Proving the ground-state spin of a seven-site cluster with 10 bonds as a hopping varies

The seven sites have one orbital each, and the 10 bonds are 1–2–…–7, 1–5, 2–6, 2–7 and 4–7. The Hamiltonian is H = −t Σ hᵢⱼ + U Σ nᵢ↑nᵢ↓ + V Σ (nᵢ − 1)(nⱼ − 1), where hᵢⱼ = Σσ (c†ᵢσ cⱼσ + h.c.) hops along a bond. Here t = 1, U = 12 and V = 1.5 on the bonds, so energies are in units of t.

Let H(λ) be this Hamiltonian with the hopping on 1–2 multiplied by λ. E(S) is the finite model's lowest energy with four electrons and total spin S. Which spin is lowest at each point of 0.2 ≤ λ ≤ 1?

Lower bounds are rounded down, intervals where the spin is proved are rounded inwards, and those that contain a crossing outwards. Percentages come from the printed intervals.

Values on a grid prove nothing in between, but each E is a minimum of functions linear in λ, and so is concave. It therefore lies above the chord through any two lower bounds, between their points, and below the straight line ⟨H(λ)⟩ of any one trial state, whose slope is that state's hopping energy on the scaled bonds per unit λ. The lower bounds below come from verified Cholesky factorizations (the numbers of multiplets are 196 for S = 0 and 210 for S = 1; 0.2 s in all), and the lines from the lowest state at each point, rounded upwards.

λ | E(0) ≥ | line above E(0) | E(1) ≥ | line above E(1) | other spins ≥
0.2 | −4.2788 | −4.296 + 0.0867λ | −4.2592 | −4.2668 + 0.0389λ | −3.2679
0.5 | −4.2748 | −4.2441 − 0.0612λ | −4.2712 | −4.2114 − 0.1192λ | −3.3428
0.55 | −4.2785 | −4.2307 − 0.0866λ | −4.2778 | −4.1976 − 0.1456λ | −3.3590
0.6 | −4.2834 | −4.216 − 0.1122λ | −4.2857 | −4.1825 − 0.1718λ | −3.3760
0.7 | −4.2972 | −4.1825 − 0.1637λ | −4.3055 | −4.1486 − 0.224λ | −3.4130
1 | −4.3697 | −4.0506 − 0.3189λ | −4.3955 | −4.0214 − 0.374λ | −3.5441

The lines above E(1) from λ = 0.7 and 1 meet at λ ≈ 0.848, at a height of −4.3386. The nearest rival chord, under E(0), is at −4.3330 there and clears both ends too, so S = 1 on that whole interval. Between λ = 0.6 and 0.55, the chord under E(0) minus the line −4.1825 − 0.1718λ above E(1) goes from 0.00218 to −0.00151, which gives S = 1 from 0.6 down to 0.571. The points were chosen one at a time, each near the middle of a long stretch that was still open. Using every interval's chords and the lines from its two ends, they decide this much:

point added | proved | share of the range left open
0.2 and 1 | S = 0 on (0.2, 0.275); S = 1 on (0.902, 1) | 78%
0.5 | S = 0 on (0.2, 0.518); S = 1 on (0.861, 1) | 43%
0.7 | S = 0 on (0.2, 0.531); S = 1 on (0.627, 1) | 12%
0.6 | S = 0 on (0.2, 0.541); S = 1 on (0.575, 1) | 4.3%
0.55 | S = 0 on (0.2, 0.557); S = 1 on (0.568, 1) | 1.4%

The singlet and the triplet cross somewhere in 0.557 ≤ λ ≤ 0.568. At λ = 0.55 their lines' slopes are −0.0866 and −0.1456, so raising λ favours the triplet.